The best order of 7 unequal ions in a linear harmonic trap

7 classical particles move on the x axis: 3 of kind A (charge q = 1, trap energy 0.5x²), 1 of kind B (charge q = 2, trap energy 0.5x²), 1 of kind C (charge q = 4, trap energy 0.5x²) and 2 of kind D (charge q = 6, trap energy 0.5x²). A pair at distance r adds qq′/r. Find the order in the ground state, and enclose its energy E₀.

Bounds, including the cost of other orders, are rounded outwards (lower ones down, upper ones up), and the closest rival's energy down and its slack up. Percentages come from the printed bounds.

Clusters first. Write each trap energy as kx²/2. The k total 7, so Lagrange's identity bounds the trap energy below by Σ_pairs kk′r²/14, and each pair can be minimized alone.
pair | number | energy | best r | minimum
AA | 3 | (1/14)r² + 1/r | 1.913 | 0.7841
AB | 3 | (1/14)r² + 2/r | 2.41 | 1.2447
AC | 3 | (1/14)r² + 4/r | 3.037 | 1.9759
AD | 6 | (1/14)r² + 6/r | 3.476 | 2.5892
BC | 1 | (1/14)r² + 8/r | 3.826 | 3.1365
BD | 2 | (1/14)r² + 12/r | 4.38 | 4.1100
CD | 2 | (1/14)r² + 24/r | 5.518 | 6.5243
DD | 1 | (1/14)r² + 36/r | 6.316 | 8.5492
So E₀ ≥ 60.50. The sum of a triple's three such pair energies has the minimum (certified as below) AAA 2.625 (×1), AAB 3.548 (×3), AAC 5.013 (×3), AAD 6.240 (×6), BAC 6.555 (×3), BAD 8.114 (×6), CAD 11.162 (×6), DAD 13.757 (×3), CBD 14.314 (×2), DBD 17.216 (×1), DCD 23.270 (×1). Each pair lies in 5 triples, and dividing the total by 5 gives E₀ ≥ 62.29. The 35 clusters of 4, divided by 10, give 64.62. The 21 clusters of 5, divided by 10, give 67.12.

In a fixed order each pair energy is convex in x′ − x, so it lies above its tangent at trial positions, a constant force qq′/r². The particles then decouple. With G the net force on one from the others, minimizing kx²/2 − Gx gives E ≥ E_trial − Σ (kx − G)²/(2k) for that whole order. Take DBAAACD at −4.3, −1.8, −0.8, −0.1, 0.6, 1.9, 4.7. For each later particle, a row gives the distance, the pair energy and the force on that particle.
D₁ | 2.5, 4.8, 1.92 | 3.5, 1.7143, 0.49 | 4.2, 1.4286, 0.34 | 4.9, 1.2245, 0.25 | 6.2, 3.871, 0.624 | 9, 4, 0.444
B₂ | 1, 2, 2 | 1.7, 1.1765, 0.692 | 2.4, 0.8333, 0.347 | 3.7, 2.1622, 0.584 | 6.5, 1.8462, 0.284
A₃ | 0.7, 1.4286, 2.041 | 1.4, 0.7143, 0.51 | 2.7, 1.4815, 0.549 | 5.5, 1.0909, 0.198
A₄ | 0.7, 1.4286, 2.041 | 2, 2, 1 | 4.8, 1.25, 0.26
A₅ | 1.3, 3.0769, 2.367 | 4.1, 1.4634, 0.357
C₆ | 2.8, 8.5714, 3.061
particle | G | kx | slack
D₁ | −4.068 | −4.3 | 0.0269
B₂ | −1.987 | −1.8 | 0.0175
A₃ | −0.808 | −0.8 | 3.20×10⁻⁵
A₄ | −0.228 | −0.1 | 0.00819
A₅ | 0.424 | 0.6 | 0.0155
C₆ | 2.063 | 1.9 | 0.0133
D₇ | 4.604 | 4.7 | 0.00461
The rows' pair energies sum to 17.0384 + 8.0182 + 4.7153 + 4.6786 + 4.5403 + 8.5714, and the trap adds 24.2200. The minimum for DBAAACD is therefore in [71.696, 71.783].

trial for DBAAACD | lower | upper | gap/E₀
equal spacing 1.5 from −4.5, matched to the equilibrium | −39 | 84 | 171%
equilibrium rounded to 0.1 | 71.696 | 71.783 | 0.12%
equilibrium rounded to 0.01 | 71.76498 | 71.76592 | 0.0013%
equilibrium rounded to 0.001 | 71.7658052 | 71.7658139 | 1.2×10⁻⁵%
Measured from the final upper bound, the cluster bounds leave 16%, 13%, 10% and 6.5%.

The closest rival, DABAACD, taken at −4.2, −1.9, −1, −0.1, 0.6, 1.9, 4.7, has the unbalanced forces 0.177, −0.318, 0.07, −0.067, −0.081, 0.279, −0.06, so it can't go below its energy less its slack, 72.477 − 0.115 = 72.362. Certifying all 210 orders (up to reflection) at their equilibria, in interval arithmetic, took 0.4 s. The table has the lowest 14 and the highest two.
rank | order | spacings | E, at least
1 | DBAAACD | 2.42, 1.00, 0.69, 0.70, 1.33, 2.78 | 71.7658130
2 | DABAACD | 2.22, 0.93, 0.90, 0.71, 1.33, 2.77 | 72.463
3 | DAABACD | 2.22, 0.75, 0.86, 0.90, 1.35, 2.76 | 72.79
4 | DAAABCD | 2.22, 0.75, 0.68, 0.88, 1.57, 2.75 | 72.83
5 | DACAABD | 2.27, 1.20, 1.19, 0.71, 1.01, 2.42 | 73.36
6 | DAAACBD | 2.23, 0.75, 0.69, 1.17, 1.52, 2.41 | 73.77
7 | DAACABD | 2.24, 0.76, 1.14, 1.17, 1.03, 2.41 | 73.98
8 | DABACAD | 2.22, 0.92, 0.92, 1.20, 1.19, 2.26 | 74.14
9 | CDAAABD | 2.56, 1.60, 0.71, 0.70, 1.01, 2.43 | 74.48
10 | DAABCAD | 2.22, 0.75, 0.86, 1.44, 1.19, 2.26 | 74.59
11 | DAACBAD | 2.24, 0.76, 1.13, 1.42, 0.92, 2.22 | 74.89
12 | CBAAADD | 1.98, 1.00, 0.69, 0.70, 1.56, 3.07 | 75.19
13 | CDAABAD | 2.55, 1.60, 0.72, 0.91, 0.93, 2.23 | 75.21
14 | CDABAAD | 2.54, 1.62, 0.91, 0.86, 0.75, 2.23 | 75.58
209 | AADDCBA | 0.73, 1.14, 2.31, 1.99, 1.31, 0.84 | 100.27
210 | AACDDBA | 0.72, 0.97, 1.96, 2.33, 1.51, 0.84 | 100.62
The first equilibrium's energy is at most 71.7658131. So 71.7658130 ≤ E₀ ≤ 71.7658131, and the ground state is DBAAACD. Any inequivalent order costs at least 0.69 more, about 0.96% of E₀.